Dicke model of 20 qubits with a direct dipole coupling

N = 20 qubits with Pauli matrices X, Y, Z couple to an untruncated mode through q = a + a† and y = ΣXᵢ/√N. In units of a's quantum,
H = a†a + 2ΣZᵢ + qy + 0.1y².
Enclose the ground energy E over all spin sectors, and ⟨q²⟩.

Bounds and percentage ranges are rounded outwards (lower ends down, upper ends up), and product states' energies are rounded up. Gaps and percentage errors come from the printed numbers.

With |A|² = A†A, a†a = |a − a†|²/4 + q²/4 − 1/2, so the commuting coordinates x = (q, y) have the potential xᵀKx/4, with K = [1, 2; 2, 0.4]. The qubits' splitting is Δ = 4. If their total spin were an oscillator (Holstein–Primakoff), the squared frequencies would be the eigenvalues of diag(1, 4)(K + diag(0, 4)), so z² − 18.6z + 1.6 = 0 and z ≈ 0.0864, 18.5. The unrounded roots estimate E as (Σ√z − 5)/2 − 40 ≈ −40.20164. A product state with ⟨X⟩ = 0, and each mode in its best Gaussian state, gives E ≤ −39.9000. Ritz's method on 1701 permutation-symmetric states about it gives E ≤ −40.1927, a gain of C ≈ 0.293.

From below, subtract |A|²/4 for one operator A on each mode and each qubit, as if the ground state were a Gaussian in x.
For a: A = (a − a†) + 0.5q + 0.43y. Its commutator leaves (0.5 − 1)/2 = −0.25.
For a qubit: A = −icY + 2.02(X − y/√20) + (0.86q + 2.06y)/√20. Its own X has the weight 2.02 + (2.06 − 2.02)/20 = 2.022, so c = 4/2.022 ≈ 1.97824 makes the commutator supply 2Z. In the sum over the group, Σ(X − y/√N)² = N − y² and its cross terms cancel, so the group costs 20(c² + 2.02²)/4 ≤ 39.9692.
Let W's rows be the linear forms in x that end each A. What is left of K is
K + diag(0, 2.02²) − WᵀW = [0.0104, 0.0134; 0.0134, 0.0519].
That is positive semidefinite, with the nonzero pivots 0.010, 0.035, so E ≥ −0.25 − 39.9692 = −40.2192.

With more digits, and with parts of W left out:
restriction | lower bound | gap/C | time
no x in the mode's A (adiabatic) | −40.403 | 0.72 | 10 ms
W diagonal | −41.738 | 5.3 | 10 ms
no q in the qubits' A | −41.265 | 3.7 | 10 ms
no y in the mode's A | −40.250 | 0.20 | 10 ms
no restriction | −40.1991 | 0.022 | 10 ms
The oscillator estimate is too low by 0.86% to 3.1% of C.

Re-optimized squares give H + 0.01q² ≥ −40.1707 and H − 0.01q² ≥ −40.2336. Subtracting E ≤ −40.1927 and dividing shows 2.2 ≤ ⟨q²⟩ ≤ 4.09 in the ground state, where a's vacuum has 1.

With one thing changed, and C taken afresh in each row:
change | product state's ⟨X⟩ | its energy | oscillator estimate | E | gap/C
mode–qubit couplings × 0.25 | 0 | −39.9000000 | −39.9140466 | [−39.9139836, −39.9139803] | 2.4e-4
× 0.5 | 0 | −39.900000 | −39.951685 | [−39.951752, −39.951706] | 8.9e-4
× 0.75 | 0 | −39.90000 | −40.02689 | [−40.02710, −40.02672] | 0.0030
× 1.5 | 0.886 | −52.280 | unstable | [−52.657, −52.335] | 5.9
× 2 | 0.967 | −83.121 | unstable | [−83.423, −83.137] | 18
each N × 4 | 0 | −159.9000 | −160.2016 | [−160.2010, −160.1990] | 0.0067
each N × 20 | 0 | −799.90000 | −800.20164 | [−800.20151, −800.20108] | 0.0014